A particle in a polyiamond of 16 triangles

·· ·· ·· ▲A ·· ··
▲B ▼C ▲D ▼E ▲F ▼G
▼H ▲I ▼J ▲K ▼L ▲M
·· ▼N ·· ▼O ▲P ··

These equilateral triangles of side 1 are joined along their common edges. Bound the lowest eigenvalue λ₁ of the continuum −∇² with hard walls. How much must be known about the higher levels?

Bounds are rounded outwards (lower ones down, upper ones up), and the tabulated levels μ are rounded down and Ritz values up. Gaps come from the printed bounds.

The area is 4√3, so Faber–Krahn gives λ₁ ≥ 2.622. Along the three lattice directions, chord lengths ℓ are at most (3, 3, 3) in D, E, F, J, K and L; (3, 3, 2) in C and I; (3, 2, 2) in B and H. Each chord costs at least π²/ℓ², |∇ψ|² is 2/3 of the three squared derivatives' sum, and no triangle, listed or not, has a smaller Σ1/ℓ² than the first, so λ₁ ≥ (2π²/3)(1/9 + 1/9 + 1/9) ≥ 2.193.

Crouzeix–Raviart functions are linear on each triangle and match only at edge midpoints. Their lowest level μ obeys μu = 16u − 4s, where s sums u over the other edges of an edge's two triangles. By Collatz–Wielandt, the largest s/u for any positive u on the 17 inner edges bounds μ from below:

edge | u | s | s/u ≤
AE | 49 | 86 + 77 = 163 | 3.327
BC | 25 | 20 + 63 = 83 | 3.320
BH | 20 | 25 + 42 = 67 | 3.350
CD | 63 | 25 + 86 + 98 = 209 | 3.318
DE | 86 | 49 + 63 + 98 + 77 = 287 | 3.338
DJ | 98 | 63 + 86 + 82 + 97 = 328 | 3.347
EF | 77 | 49 + 86 + 46 + 77 = 258 | 3.351
FG | 46 | 77 + 77 = 154 | 3.348
FL | 77 | 77 + 46 + 85 + 49 = 257 | 3.338
HI | 42 | 20 + 82 + 37 = 139 | 3.310
IJ | 82 | 98 + 42 + 37 + 97 = 274 | 3.342
IN | 37 | 42 + 82 = 124 | 3.352
JK | 97 | 98 + 82 + 85 + 60 = 325 | 3.351
KL | 85 | 77 + 97 + 60 + 49 = 283 | 3.330
KO | 60 | 97 + 85 + 18 = 200 | 3.334
LM | 49 | 77 + 85 = 162 | 3.307
OP | 18 | 60 | 3.334

So μ ≥ 16 − 4×124/37 = 96/37, from IN. Liu's bound 1/λ₁ ≤ 1/μ + (0.1893h)² allows for what such functions miss on triangles of side h. With h = 1 it gives λ₁ ≥ 2.373. From above, take a continuous piecewise linear ψ with these values on the lattice with h = 1/2, where dots lie on the wall:

                 ·
               ·   ·
     ·   ·   ·   6   ·   ·   ·
   ·   7  12  15  12   5   ·
 ·   7  14  19  18  11   ·
   ·   8  13  15  12   5   ·
     ·   5   ·   6   ·   ·   ·
       ·   ·   ·   1   ·
         ·       ·   ·   ·

With Σψ² = 2363 and Σψψ′ = 5438 over neighbouring pairs, λ₁ ≤ 32(7089 − 5438)/(7089 + 5438) ≤ 4.218. On finer meshes, the same two methods give:

h | edges | μ | lower | upper | gap/upper | time
1/2 | 82 | 3.250 | 3.158 | 4.208 | 25% | 6 ms
1/4 | 356 | 3.482 | 3.455 | 3.819 | 9.5% | 10 ms
1/8 | 1480 | 3.5718 | 3.564 | 3.698 | 3.6% | 30 ms
1/16 | 6032 | 3.606 | 3.604 | 3.656 | 1.4% | 0.2 s (also bounding λ₂ to λ₅)

The finest mesh also proves λ₂ ≥ ρ = 7.22. For a normalized trial state u of energy Λ < ρ and a field σ with div σ = −Λu, let η² = ∫|σ − ∇u|². Lehmann–Goerisch gives 1/λ₁ ≤ 1/Λ + ρη²/(Λ²(ρ − Λ)).

degree | triangles | η² | lower | upper Λ | gap/upper | time
2 | 64 | 0.091 | 3.51 | 3.695 | 5.0% | 10 ms
4 | 64 | 0.023 | 3.599 | 3.645 | 1.3% | 20 ms
2 | 164, graded | 0.014 | 3.614 | 3.643 | 0.80% | 20 ms
4 | 264, graded | 0.00011 | 3.63003 | 3.63026 | 0.0063% | 40 ms

Keep degree 4 without grading, whose lowest Ritz values are 3.645, 7.267, 10.34 and 13.31. With n states, ρ must bound level n + 1 and exceed the n-th of these.

n | source of ρ | ρ | λ₁ ≥ | gap/3.645
1 | two equal discs (Krahn–Szegő) | 5.24 | 3.571 | 2.0%
1 | h = 1/2 | 6.36 | 3.592 | 1.5%
1 | h = 1/4 | 6.97 | 3.597 | 1.3%
1 | h = 1/16 | 7.22 | 3.599 | 1.3%
2 | h = 1/16 | 10.1 | 3.609 | 0.99%
4 | h = 1/16 | 14.5 | 3.614 | 0.85%